Bound states of a network with ten attractive vertices and two leads

The wires are AB, CD, DE, EG, FI, IL of length 1; GJ, IK, JK of length 2; AC, AH, EF, GH of length 3. Half-infinite leads start at D and G. A continuous ψ has the energy ∫ψ′² + Σαψ(vertex)², with α = −1 at A, C, D, E, F, H, I, J, K and L; α = 0 at B and G. Count the levels λ = −κ² below the continuum, and bound them.

Bounds on λ and κ are rounded outwards (lower ones down, upper ones up), and for the supersolution κ coth κℓ is rounded down and κ/sinh κℓ up. Percentages and factors come from the printed bounds, and are rounded up.

For given vertex values, named after the vertices, the least energy is approached with ψ linear on the wires and nearly constant on the leads:

2A²/3 + B² + C²/3 + D² + 4E²/3 + F²/3 + 11G²/6 − H²/3 + 3I²/2 − 2AB − 2AC/3 − 2AH/3 − 2CD − 2DE − 2EF/3 − 2EG − 2FI − 2GH/3 − GJ − IK − 2IL − JK
= (B − A)² − (1/3)(A + C + H)² + (2/3)(C − 3D/2 + H/2)² − (1/2)(D + 2E − H)² + (1/3)(F − E − 3I)² + (1/3)(H − 3E − G)² + (3/2)(G − 4E/3 − J/3)² − (8/3)(E + 3I/8 + J/4)² − (9/8)(I − 2J/9 + 4K/9 + 8L/9)² + (1/18)(J − 11K − 4L)² − (13/2)(K + 4L/13)² + (8/13)L².

With five negative squares, there are exactly five negative levels.

Cutting every wire at its midpoint lowers all levels, and forcing ψ = 0 at a vertex's neighbours raises the lowest. Either way, each attractive vertex is left at the centre of a star, whose κ solves one equation.

vertex | cut star | pinned star
A | κ[tanh(κ/2) + 2 tanh(3κ/2)] = 1, κ ≤ 0.589 | unbound: Σ1/ℓ = 5/3 ≥ 1
C, F | κ[tanh(κ/2) + tanh(3κ/2)] = 1, κ ≤ 0.816 | unbound: Σ1/ℓ = 4/3 ≥ 1
D | κ[1 + 2 tanh(κ/2)] = 1, κ ≤ 0.624 | unbound: Σ1/ℓ = 2 ≥ 1
E | κ[2 tanh(κ/2) + tanh(3κ/2)] = 1, κ ≤ 0.693 | unbound: Σ1/ℓ = 7/3 ≥ 1
H | κ[2 tanh(3κ/2)] = 1, κ ≤ 0.661 | κ[2 coth(3κ)] = 1, κ ≥ 0.429
I | κ[2 tanh(κ/2) + tanh(κ)] = 1, κ ≤ 0.745 | unbound: Σ1/ℓ = 5/2 ≥ 1
J, K | κ[2 tanh(κ)] = 1, κ ≤ 0.772 | unbound: Σ1/ℓ = 1 ≥ 1
L | κ[tanh(κ/2)] = 1, κ ≤ 1.544 | unbound: Σ1/ℓ = 1 ≥ 1

So −2.39 ≤ λ₁ ≤ −0.184.

For given vertex values, the least energy plus κ²∫ψ² is a quadratic form. Its matrix Q has the diagonal α + κ×(leads) + Σκ coth κℓ and the off-diagonals −κ/sinh κℓ. At κ = 1.04, (κ coth κℓ, κ/sinh κℓ) is (1.336, 0.841) for ℓ = 1; (1.072, 0.264) for ℓ = 2; (1.044, 0.093) for ℓ = 3. Rounded down and applied to (1, 1, 1, 1, 2, 13, 1, 1, 21, 2, 6, 53), Q gives

A: 2.424×1 − 0.841×1 − 0.093×(1 + 1) = 1.397
B: 1.336×1 − 0.841×1 = 0.495
C: 1.380×1 − 0.093×1 − 0.841×1 = 0.446
D: 2.712×1 − 0.841×(1 + 2) = 0.189
E: 2.716×2 − 0.841×(1 + 1) − 0.093×13 = 2.541
F: 1.380×13 − 0.093×2 − 0.841×21 = 0.093
G: 4.492×1 − 0.841×2 − 0.093×1 − 0.264×2 = 2.189
H: 1.088×1 − 0.093×(1 + 1) = 0.902
I: 2.744×21 − 0.841×(13 + 53) − 0.264×6 = 0.534
J: 1.144×2 − 0.264×(1 + 6) = 0.44
K: 1.144×6 − 0.264×(21 + 2) = 0.792
L: 0.336×53 − 0.841×21 = 0.147

Such a positive vector with no negative row (a supersolution) makes Q positive semidefinite, so λ₁ ≥ −1.0816. In general Q has one negative pivot for each level below −κ². Take the pivots from A to L.

At κ = 1.032 they are 2.40, 1.04, 1.36, 2.18, 2.37, 1.36, 4.17, 1.07, 2.21, 1.11, 1.04, 0.0011, and at 1.031 the negative one is L's −0.00023, so −1.0651 ≤ λ₁ ≤ −1.0629.
At κ = 0.625 they are 1.44, 0.515, 0.723, 0.663, 0.583, 0.716, 1.50, 0.117, 0.446, 0.157, −2.16, 0.029, and at 0.624 the negative ones are K's −8.6 and L's −0.021, so −0.3907 ≤ λ₂ ≤ −0.3893.
At κ = 0.58 they are 1.34, 0.443, 0.644, 0.410, −0.345, 0.855, 5.22, 0.260, 0.731, 0.376, −0.205, 0.00060, and at 0.579 the negative ones are E's −0.38, K's −0.21 and L's −0.022, so −0.3364 ≤ λ₃ ≤ −0.3352.
At κ = 0.495 they are 1.18, 0.297, 0.456, −0.365, 4.24, 0.616, 2.56, 0.00035, −19.3, 0.235, −0.505, 0.127, and at 0.494 the negative ones are D's −0.38, H's −0.0024, K's −0.58 and L's −0.15, so −0.24503 ≤ λ₄ ≤ −0.24403.
At κ = 0.214 they are 0.771, −0.262, 0.881, 0.126, −6.41, 0.408, 2.29, −0.0090, 22.8, −0.237, 0.342, 0.035, and at 0.213 the negative ones are B's −0.26, E's −6.7, H's −0.012, J's −0.24 and L's −0.014, so −0.04580 ≤ λ₅ ≤ −0.04536.

Against those upper bounds, κ² of the deepest cut stars overstates the binding energies by at most a factor of 2.3, 72%, 99%, a factor of 2.5 and a factor of 14, and the supersolution, with κ set just above the numerical ground state's, overstates the first by at most 1.8%.

With R the inverse of the zero-energy form's matrix, changing one α by −1/Rᵥᵥ makes that form singular, and a level passes through zero.

vertex | α | Rᵥᵥ | the count becomes
A | −1 | −27/8 | 4 for α ≥ −19/27 ≈ −0.704
B | 0 | −19/8 | 4 for α ≥ 8/19 ≈ 0.421
C | −1 | 0 | 5 for every α
D | −1 | −3/8 | 4 for α ≥ 5/3
E | −1 | −3/8 | 4 for α ≥ 5/3
F | −1 | 21/8 | 6 for α < −29/21 ≈ −1.38
G | 0 | 0 | 5 for every α
H | −1 | −27/8 | 4 for α ≥ −19/27 ≈ −0.704
I | −1 | 0 | 5 for every α
J | −1 | 0 | 5 for every α
K | −1 | 0 | 5 for every α
L | −1 | 13/8 | 6 for α < −21/13 ≈ −1.62